The three lowest ¹P° levels of Li⁺, with all forces screened at κ = 0.015

Two electrons move in continuous space around a fixed nucleus of charge 3. In atomic units,
H = p₁²/2 + p₂²/2 − 3exp(−0.015r₁)/r₁ − 3exp(−0.015r₂)/r₂ + exp(−0.015r₁₂)/r₁₂.
The ¹P° sector has L = 1, odd parity and symmetry in the positions of 1 and 2. Its continuum starts at E∞, the screened 1s energy of Li²⁺. Enclose its lowest levels E₁ ≤ E₂ ≤ E₃, relative to the binding energies Bₖ = E∞ − Eₖ, taking the bound on E₄ from a homotopy.

Bounds and the final ranges are rounded outwards (lower ends down, upper ends up), but Ritz values along the path to the nearest. Gaps, shortfalls and margins come from the printed numbers, unless stated otherwise.

The start. Dropping exp(−0.015r₁₂)/r₁₂ leaves H(0), two electrons in −3exp(−0.015r)/r. Counting nodes in interval arithmetic gives −4.45516820 ≤ E∞ ≤ −4.45516819. Every other orbital lies above −1.1, and twice that exceeds E∞, so below E∞ one electron stays in 1s. Screening raises a level by between 0 and 0.045:
orbital | Coulomb | screened ≥ | Coulomb + 0.045
2p | −1.125000 | −1.080565 | −1.080000
3p | −0.500000 | −0.456380 | −0.455000
4p | −0.281250 | −0.238742 | −0.236250
5p | −0.180000 | −0.138856 | −0.135000
6p | −0.125000 | −0.085461 | −0.080000
7p | −0.091837 | −0.054094 | −0.046837
8p | −0.070313 | −0.034537 | −0.025313
9p | −0.055556 | −0.021868 | −0.010556
10p | −0.045000 | −0.013511 | 0
Adding E∞, the lowest ¹P° levels of H(0) are at least −5.53574 (1s2p), −4.91155 (1s3p), −4.69392 (1s4p), −4.59403 (1s5p), −4.54063 (1s6p), −4.50927 (1s7p), −4.48971 (1s8p), −4.47704 (1s9p) and −4.46868 (1s10p).

The homotopy. H(t) = H(0) + t exp(−0.015r₁₂)/r₁₂ increases with t, so a lower bound on a level holds for all later t. Each step picks a t at which level j is still under the known bound ρ on level j + 1, and bounds level j by Temple's inequality, Eⱼ ≥ ⟨H⟩ − σ²/(ρ − ⟨H⟩), for a function of 165 terms with variance σ². It starts from H(0)'s level 9, and rounds each bound down:
t | known | ⟨H(t)⟩ | σ² | new
0.39 | E₉ ≥ −4.46868 | −4.469084 | 1.85e-7 | E₈ ≥ −4.46955
0.725 | E₈ ≥ −4.46955 | −4.470250 | 4.86e-7 | E₇ ≥ −4.47095
1 | E₇ ≥ −4.47095 | −4.472757 | 8.28e-7 | E₆ ≥ −4.47322
1 | E₆ ≥ −4.47322 | −4.485421 | 5.20e-6 | E₅ ≥ −4.48585
1 | E₅ ≥ −4.48585 | −4.503741 | 8.65e-5 | E₄ ≥ −4.50858
So the index falls from 9 to 4, and that level's Ritz value at t = 1 is −4.50850.

The lowest Ritz values along the path, in the homotopy's space of 165 terms:
t | E₁ | E₂ | E₃ | E₄ | E₅
0 | −5.53573 | −4.91154 | −4.69390 | −4.59402 | −4.54063
0.25 | −5.35425 | −4.83407 | −4.65219 | −4.56874 | −4.52423
0.5 | −5.19156 | −4.76417 | −4.61461 | −4.54607 | −4.50962
0.75 | −5.04678 | −4.70177 | −4.58115 | −4.52599 | −4.49679
1 | −4.91908 | −4.64674 | −4.55177 | −4.50850 | −4.48575

Temple and Lehmann. Take the bound on E₄ as ρ = −4.50858. No level lies between E₃ and ρ, so (H − E₃)(H + 4.50858) ≥ 0. Any ψ with ⟨H⟩ < −4.50858 and variance σ² then gives E₃ ≥ ⟨H⟩ − σ²/(−4.50858 − ⟨H⟩). Temple's bound uses the third Rayleigh–Ritz function, and Lehmann's the function that maximizes the right-hand side, among
ψ = [w₂P(Ω) + w₁P(Ω − 2)] exp(−3r₁ − 0.38r₂) + w₂P(Ω − 2) exp(−4.5r₁ − 4.5r₂) + (1 ↔ 2),
where wⱼ = xⱼ + iyⱼ, and each P(n) is any polynomial of degree n in r₁, r₂, r₁₂ (absent for n < 0). The table gives the Ritz upper bound, that function's variance, the two lower bounds, and the gap from Lehmann to Ritz.
Ω | terms | Ritz | σ² | Temple | Lehmann | gap/B₃ | seconds
1 | 4 | −0.146 | 6.93 | – | – | – | 0.05
2 | 12 | −4.5408 | 0.00285 | −4.630 | −4.570 | 0.30 | 0.2
3 | 28 | −4.5492 | 0.00422 | −4.66 | −4.5542 | 0.052 | 0.4
4 | 55 | −4.5514 | 0.00235 | −4.607 | −4.5525 | 0.011 | 0.8
5 | 96 | −4.55173 | 8.06e-4 | −4.571 | −4.55200 | 0.0028 | 2
6 | 154 | −4.55176 | 2.29e-4 | −4.5571 | −4.55192 | 0.0017 | 4
Up to Ω = 1 the Ritz value exceeds −4.50858, so no lower bound is given. Interval arithmetic certifies −4.55192 ≤ E₃ ≤ −4.55176, and the upper bound gives the scale B₃ ≈ 0.09659.

A certificate of 10 terms:
ψ = (1 − 1.3r₂ − 0.015r₁₂ + 0.37r₂² + 0.005r₂r₁₂ − 0.026r₂³ − 0.00035r₂²r₁₂) w₂ exp(−3r₁ − 0.38r₂) + (−4r₂ − 2.9r₁ + 0.89r₁₂) w₂ exp(−4.5r₁ − 4.5r₂) + (1 ↔ 2)
has ⟨H⟩ ≈ −4.52691 and σ² ≈ 5.01e-4. Subtracting 5.01e-4/0.01833 gives E₃ ≥ −4.5543, which is 0.026 B₃ short of the upper bound. Refitting without each term in turn, with unrounded coefficients, multiplies the shortfall by 1.1, 1.6, 1.0, 2.8, 1.0, 5.4, 1.0, 1.1, 1.1, 1.0.

What mattered for E₃. With the space at Ω = 5 restricted in one way at a time, the unrounded bounds lie this far from the unrounded Ritz value at Ω = 6, in units of B₃:
restriction | terms | Ritz above | Lehmann below
full space | 96 | 3.5e-4 | 0.0023
without exp(−4.5r₁ − 4.5r₂) | 76 | 0.0017 | 0.0028
no r₁₂ in P | 41 | 0.0039 | 0.0034
even powers of r₁₂ in P | 60 | 0.0015 | 0.0027
P linear in r₁₂ | 68 | 4.3e-4 | 0.0024
P quadratic in r₁₂ | 84 | 3.6e-4 | 0.0024
only the factor w₂ | 76 | 4.6e-4 | 0.0024

Level 2. The lower bound on E₃, rounded down, now serves as ρ = −4.552, with
ψ = [w₂P(Ω) + w₁P(Ω − 2)] exp(−3r₁ − 1.1r₂) + w₂P(Ω − 2) exp(−4.5r₁ − 4.5r₂) + (1 ↔ 2).
Ω | terms | Ritz | σ² | Temple | Lehmann | gap/B₂ | seconds
1 | 4 | −4.40 | 0.401 | – | – | – | 0.07
2 | 12 | −4.6127 | 0.0780 | −5.9 | −4.91 | 1.6 | 0.3
3 | 28 | −4.6406 | 0.0240 | −4.92 | −4.670 | 0.15 | 0.5
4 | 55 | −4.64586 | 0.005083 | −4.701 | −4.6488 | 0.015 | 0.8
5 | 96 | −4.64663 | 9.01e-4 | −4.6562 | −4.64694 | 0.0016 | 2
6 | 154 | −4.646734 | 1.12e-4 | −4.6480 | −4.646760 | 1.4e-4 | 5
Up to Ω = 1 the Ritz value exceeds −4.552, so no lower bound is given. So −4.646760 ≤ E₂ ≤ −4.646734, and the upper bound gives the scale B₂ ≈ 0.1916.

A certificate of 9 terms:
ψ = (1 − 0.38r₂ + 0.26r₁₂ + 0.29r₂² − 0.054r₁r₂ + 0.056r₁r₁₂ − 0.078r₁₂² − 0.11r₂³ + 0.0096r₂r₁₂²) w₂ exp(−3r₁ − 1.1r₂) + (1 ↔ 2)
has ⟨H⟩ ≈ −4.6377 and σ² ≈ 0.00538. Subtracting 0.00538/0.0857 gives E₂ ≥ −4.701, which is 0.28 B₂ short of the upper bound. Refitted without each term in turn, the shortfall grows by factors of 3.3, 1.5, 2.2, 1.9, 1.2, 1.2, 1.8, 5.0, 1.3.

Uncertified moments of three trial functions for E₂, where a cusp is the mean logarithmic slope of ψ at contact:
function | Ritz, Ω = 2 | Lehmann, Ω = 2 | Ritz, Ω = 6
⟨r₁⟩ = ⟨r₂⟩ | 2.547 | 2.634 | 3.412
⟨r₁₂⟩ | 4.624 | 4.796 | 6.347
⟨1/r₁₂⟩ | 0.3119 | 0.2305 | 0.2200
cusp in r₁ (Kato's value: −3) | −3.021 | −3.002 | −2.999

Level 1. The lower bound on E₂, rounded down, now serves as ρ = −4.647, with
ψ = [w₂P(Ω) + w₁P(Ω − 2)] exp(−3r₁ − 1.7r₂) + w₂P(Ω − 2) exp(−4.5r₁ − 4.5r₂) + (1 ↔ 2).
Ω | terms | Ritz | σ² | Temple | Lehmann | gap/B₁ | seconds
0 | 1 | −4.64 | 0.754 | – | – | – | 0.04
1 | 4 | −4.87 | 0.118 | −5.40 | −5.20 | 0.71 | 0.06
2 | 12 | −4.913 | 0.0308 | −5.03 | −4.931 | 0.039 | 0.3
3 | 28 | −4.9185 | 0.00549 | −4.939 | −4.9206 | 0.0045 | 0.5
4 | 55 | −4.91903 | 6.15e-4 | −4.9213 | −4.91924 | 4.5e-4 | 1
5 | 96 | −4.919075 | 5.77e-5 | −4.91929 | −4.919096 | 4.5e-5 | 2
6 | 154 | −4.9190777 | 4.31e-6 | −4.919094 | −4.9190796 | 4.1e-6 | 4
Up to Ω = 0 the Ritz value exceeds −4.647, so no lower bound is given. At Ω = 2, by the unrounded values, Lehmann gives up about 0.0049 in ⟨H⟩ to cut σ² from 0.0308 to 0.00574. So −4.9190796 ≤ E₁ ≤ −4.9190777, and the upper bound gives the scale B₁ ≈ 0.4639.

A certificate of 8 terms:
ψ = (1 + 0.74r₂ + 0.46r₁₂ − 0.25r₁r₂ + 0.25r₁r₁₂ − 0.15r₁₂² + 0.23r₂³ + 0.02r₁₂³) w₂ exp(−3r₁ − 1.7r₂) + (1 ↔ 2)
has ⟨H⟩ ≈ −4.91751 and σ² ≈ 0.00302. Subtracting 0.00302/0.27051 gives E₁ ≥ −4.9287, which is 0.021 B₁ short of the upper bound. Refitted without each term in turn, the shortfall grows by factors of 18, 6.2, 4.7, 2.7, 2.7, 1.9, 18, 1.3.

Where the slack in E₁ is. By quadrature, each range of the larger distance holds these shares of the Ritz function's probability and variance:
max(r₁, r₂) | probability at Ω = 5 | σ² at Ω = 2 | σ² at Ω = 5
below 0.2 | < 0.1% | 12.4% | 34.2%
0.2 to 0.7 | 1.0% | 55.2% | 22.1%
0.7 to 3 | 69.1% | 26.0% | 22.0%
3 to 6 | 29.1% | 6.0% | 15.2%
above 6 | 0.8% | 0.4% | 6.5%

What the starting level buys:
start at t = 0 | steps in t | E₄ ≥ | margin over E₃'s upper bound, in B₃
E₄ ≥ −4.59403 | none | −4.59403 | too low
E₅ ≥ −4.54063 | 0.545 | −4.54349 | 0.086
E₆ ≥ −4.50927 | 0.49, 0.935 | −4.51457 | 0.39
E₇ ≥ −4.48971 | 0.445, 0.845, 1 | −4.50868 | 0.45
E₈ ≥ −4.47704 | 0.415, 0.78, 1, 1 | −4.5086 | 0.45
E₉ ≥ −4.46868 | 0.39, 0.725, 1, 1, 1 | −4.50858 | 0.45

What follows. One unit of energy is about 27.211 eV, and the approximate values come from the lower ends. The last 2 columns show how far each lower bound falls short of the best upper one, divided by that level's scale.
k | Bₖ | ≈ Bₖ in eV | H(0) | Lehmann
1 | 0.4639095 to 0.4639115 | 12.6 | 1.3 | 4.1e-6
2 | 0.191565 to 0.191592 | 5.21 | 1.4 | 1.4e-4
3 | 0.09659 to 0.09676 | 2.63 | 1.5 | 0.0017
The fourth ¹P° level is bound by at most 0.054.